Three protons and three neutrons in the 0f7/2 shell with pairing and a quadrupole force: bounds on the lowest I = 1, T = 0 level

Three protons and three neutrons occupy one j = 7/2 orbit, a finite basis of 16 states, as in the simplest model of ⁴⁶V on a ⁴⁰Ca core. In MeV,
H = −1.5 n₀ − 0.81 n₁ − 0.47 n₂ − 0.05 n₃ + 0.33 n₄ + 0.52 n₅ + 0.33 n₆ − 0.47 n₇,
where n_J counts the pairs of angular momentum J = 0, …, 7 (isospin 1 for even J, 0 for odd). The pair energies are those of a quadrupole–quadrupole attraction, rounded, with a further 0.5 MeV of attraction for J = 0. Bound E, the lowest of the seven levels with total spin I = 1 and isospin T = 0.

Bounds are rounded outwards (lower ones down, upper ones up), and the certificate's collected terms down. Gaps and percentages come from the printed numbers.

⟨H⟩ depends only on the mean n_J ≥ 0, so minimizing it under any conditions that every state obeys bounds E from below. There are 6·5/2 = 15 pairs, so E ≥ 15·(−1.5) = −22.5. Written as a sum over pairs, T² fixes Y = n₀ + n₂ + n₄ + n₆ at T(T + 1)/2 + 3·6·4/8 = 9. Likewise I² fixes X = 2 n₁ + 6 n₂ + 12 n₃ + 20 n₄ + 30 n₅ + 42 n₆ + 56 n₇ at I(I + 1) + 6·4·j(j + 1) = 2 + 378 = 380. These sum rules give −14.41, at n₀ = 167/21, n₆ = 22/21 and n₇ = 6.

The square of the rank-k multipole operator (k = 2, …, 7) can't be negative. Recoupled into pairs, it is G_k = 6 + 2 Σ R_k(J) n_J ≥ 0, with R_k(J) = −8(−1)^J{7/2 7/2 J; 7/2 7/2 k} (a 6j symbol). The isovector one (k ≥ 1) is G′_k = 18 + 2 (Σ_(J even) − 3 Σ_(J odd)) R_k(J) n_J ≥ 0. The SO(5) quasi-spin Casimir gives n₀ = [(6 − v)(16 − v)/4 + t(t + 1)]/8 at seniority v and reduced isospin t. State counting allows (v, t) = (2, 0), (4, 1) and (6, 0), with n₀ = 7/4, 1 and 0, so n₀ ≤ 7/4.

Of these 14 inequalities the minimum violates six. Each step imposes the violated one that raises the bound most. Only the closest runners-up are named, and bounds come from the unrounded minima.
1. Imposing n₀ ≤ 7/4 gives E ≥ −8.85, at n₀ = 7/4, n₂ = 521/72, n₆ = 1/72 and n₇ = 6. In its place, G₇ (which was −9.9) would give −9.57, G′₁ (which was −25) would give −10.71 and G₃ (which was −8.4) would give −10.85.
2. G′₁ = 18 − (126 n₀ − 354 n₁ + 102 n₂ − 234 n₃ + 46 n₄ − 18 n₅ − 42 n₆ + 294 n₇)/63 is −25.2 there. Imposing G′₁ ≥ 0 gives E ≥ −7.27, at n₀ = 7/4, n₁ ≈ 1.84, n₂ = 215/48, n₆ = 133/48 and n₇ ≈ 4.16. In its place, G₇ (which was −4.3) would give −7.61.
3. G₃ = 6 − (462 n₀ + 286 n₁ + 22 n₂ − 186 n₃ − 202 n₄ + 6 n₅ + 238 n₆ − 98 n₇)/231 is −1.29 there. Imposing G₃ ≥ 0 gives E ≥ −6.79, at n₀ = 7/4, n₁ ≈ 1.84, n₂ ≈ 3.89, n₄ ≈ 0.968, n₆ ≈ 2.39 and n₇ ≈ 4.16.
Now all 14 hold. For a certificate, subtract the conditions with rounded multipliers, collect terms, and give all 15 pairs the lowest coefficient:
H ≥ H − 0.1411 (7/4 − n₀) − 0.1447 G′₁ − 0.3667 G₃ − 0.8777 (Y − 9) − 0.02256 (X − 380)
≥ 11.4203 − 1.2138 n₀ − 1.2142 n₁ − 1.2139 n₂ − 1.1535 n₃ − 1.2140 n₄ − 0.1887 n₅ − 1.2139 n₆ − 1.2137 n₇
≥ 11.4203 − 15·1.2142 ≥ −6.80. The unrounded certificate, which isn't printed, proves the stronger −6.79.
Leaving out one group at a time, the linear program falls to −7.59 without the G′_k, to −7.27 without the odd-rank G_k and to −6.92 without seniority, and can spare the even-rank G_k.

Trial states in this sector bound E from above. One of greatest G₂, with n_J ≈ 0.70, 1.21, 3.96, 1.19, 1.29, 0.61, 3.05, 2.98, gives E ≤ −3.60. The best I = 1, T = 0 vector in 250 determinants (30 ms), with n_J ≈ 0.90, 1.30, 3.51, 1.16, 1.47, 0.61, 3.12, 2.92, gives E ≤ −3.64. The best vector's excess of 3.16 MeV over −6.80 comes from the certificate's terms (multiplier times value in the unrounded state), led by 0.1447·9.71 for G′₁ (44%), 0.3667·2.49 for G₃ (29%), 1.0255·0.614 for n₅ (20%), 0.1411·0.853 for (7/4 − n₀) (4%) and 0.0607·1.16 for n₃ (2%). The other 1% is rounding and smaller terms.

For O of the form a†a†a† (T1) or a†a†a (T2), the three-body terms of O†O + OO† ≥ 0 cancel, which leaves 37 matrix conditions on the n_J, of size ≤ 8. Step 3 violates 17, above all T2 at rank 1/2 and isospin 1/2. That one implies −90 n₀ − 94 n₁ + 6 n₂ + 157 n₃ + 123 n₄ − 14 n₅ − 64 n₆ + 50 n₇ ≥ 0, where step 3 has −133, and this cut alone gives −6.42. With all 37, a minimum (uncertified) has n_J ≈ 1.75, 1.14, 3.33, 1.03, 1.17, 0.31, 2.75, 3.52.
conditions | E ≥ | gap | time
sum rules | −14.41 | 266% | <1 ms
linear program | −6.79 | 78% | 1 ms
+ T1 | −6.74 | 77% | 20 ms
+ T2 | −5.37 | 43% | 40 ms
Gaps to the upper bound are shares of the 4.05 MeV of binding below 0.41, the mean energy of all T = 0 states. So −5.37 ≤ E ≤ −3.64 MeV, with the lower bound from the T2 row, whose own certificate isn't printed.

Nearby spins have these numbers of levels, two lower bounds and upper bound.
I | levels | linear program | + T1, T2 | E ≤
1 | 7 | −6.79 | −5.37 | −3.64
2 | 4 | −6.52 | −4.82 | −2.14
3 | 12 | −6.57 | −5.13 | −3.45
4 | 8 | −6.26 | −4.55 | −2.24
5 | 12 | −6.16 | −4.69 | −3.59
6 | 9 | −5.78 | −4.00 | −3.15
7 | 11 | −5.57 | −4.00 | −2.96
8 | 6 | −5.11 | −3.24 | −1.68
The lowest T = 0 level lies at or below −3.64. Run on all 14 possible spins, listed or not, the linear program leaves I ≤ 11 for it, the least bound among the rest being −2.59 at I = 12. Adding T1 and T2 leaves I ≤ 7, the least bound among the rest being −3.24 at I = 8.